Frustrating spins 1/2 on a trivalent cage of 2 triangles, 2 quadrilaterals, 2 pentagons and 2 hexagons

All 12 sites have spin s = 1/2. H = Σ J Sᵢ·Sⱼ over 18 bonds:
J = 1 on 1–3, 1–8, 2–3, 2–10, 3–4, 4–5, 4–6, 5–11, 6–7, 7–8, 7–12, 8–9, 9–10, 9–12, 10–11, 11–12
J = x on 1–2, 5–6
As x rises from 0, bound the first point x* at which the ground state's total spin changes.

Bounds are rounded outwards (lower ones down, upper ones up), and the intercepts and slopes of the states' lines are rounded up.

Write H = A + xB. For x ≤ 0, Lieb–Mattis applies to the sublattices {1,2,4,7,9,11} and {3,5,6,8,10,12}, of spins 6×1/2 = 3 and 6×1/2 = 3, so S = 0. Let E be the lowest energy with S = 0, and F that of the other 6 sectors. Certified diagonalization (<0.1 s) gives, at x = 0:
S | multiplets | energy ≥ | slope ⟨B⟩ ≤
0 | 132 | −6.343 | 0.410
1 | 297 | −5.892 | 0.426
2 | 275 | −4.920 | 0.435
3 | 154 | −3.377 | 0.475
The 3 sectors left out have energy ≥ −1.281.

Split B into solvable pieces:
  S₁·S₂ ≥ −(1/2)×(1/2 + 1) = −0.75; likewise S₅·S₆
So B ≥ −2×0.75 = −1.5. By Weyl, F ≥ −5.892 − 1.5x while E's state at x = 0 gives E ≤ −6.342 + 0.41x, so x* ≥ 0.45/1.91 ≥ 0.235.

E and F are concave, so they lie above their chords and below their states' lines ⟨A⟩ + x⟨B⟩. The spin holds while one of E's lines is under F's chords, and has changed once one of F's lines is under E's chords.
x = 2: E ≥ −7.067 with line −4.213 − 1.426x, and F ≥ −6.242 (S = 1) with line −3.376 − 1.432x.
  −6.342 + 0.41x minus F's chord is −0.45 at 0 and 0.72 at 2, so x* ≥ 2×0.45/1.17 ≥ 0.76.
x = 1: E ≥ −6.015 with line −6.105 + 0.091x, and F ≥ −5.512 (S = 1) with line −5.814 + 0.303x.
  [0, 1] is safe: at worst, where two of E's lines meet at 0.237/0.319, −6.037 < −5.610.
  [1, 2] is safe: at worst, where two of E's lines meet at 1.892/1.517, −5.991 < −5.693.

So S = 0 for every x up to 2, and x* is larger, if it exists. Classical spins start to cant near 0.750. Further diagonalization finds a ground state with S = 0 at x = 3, 5 and 10.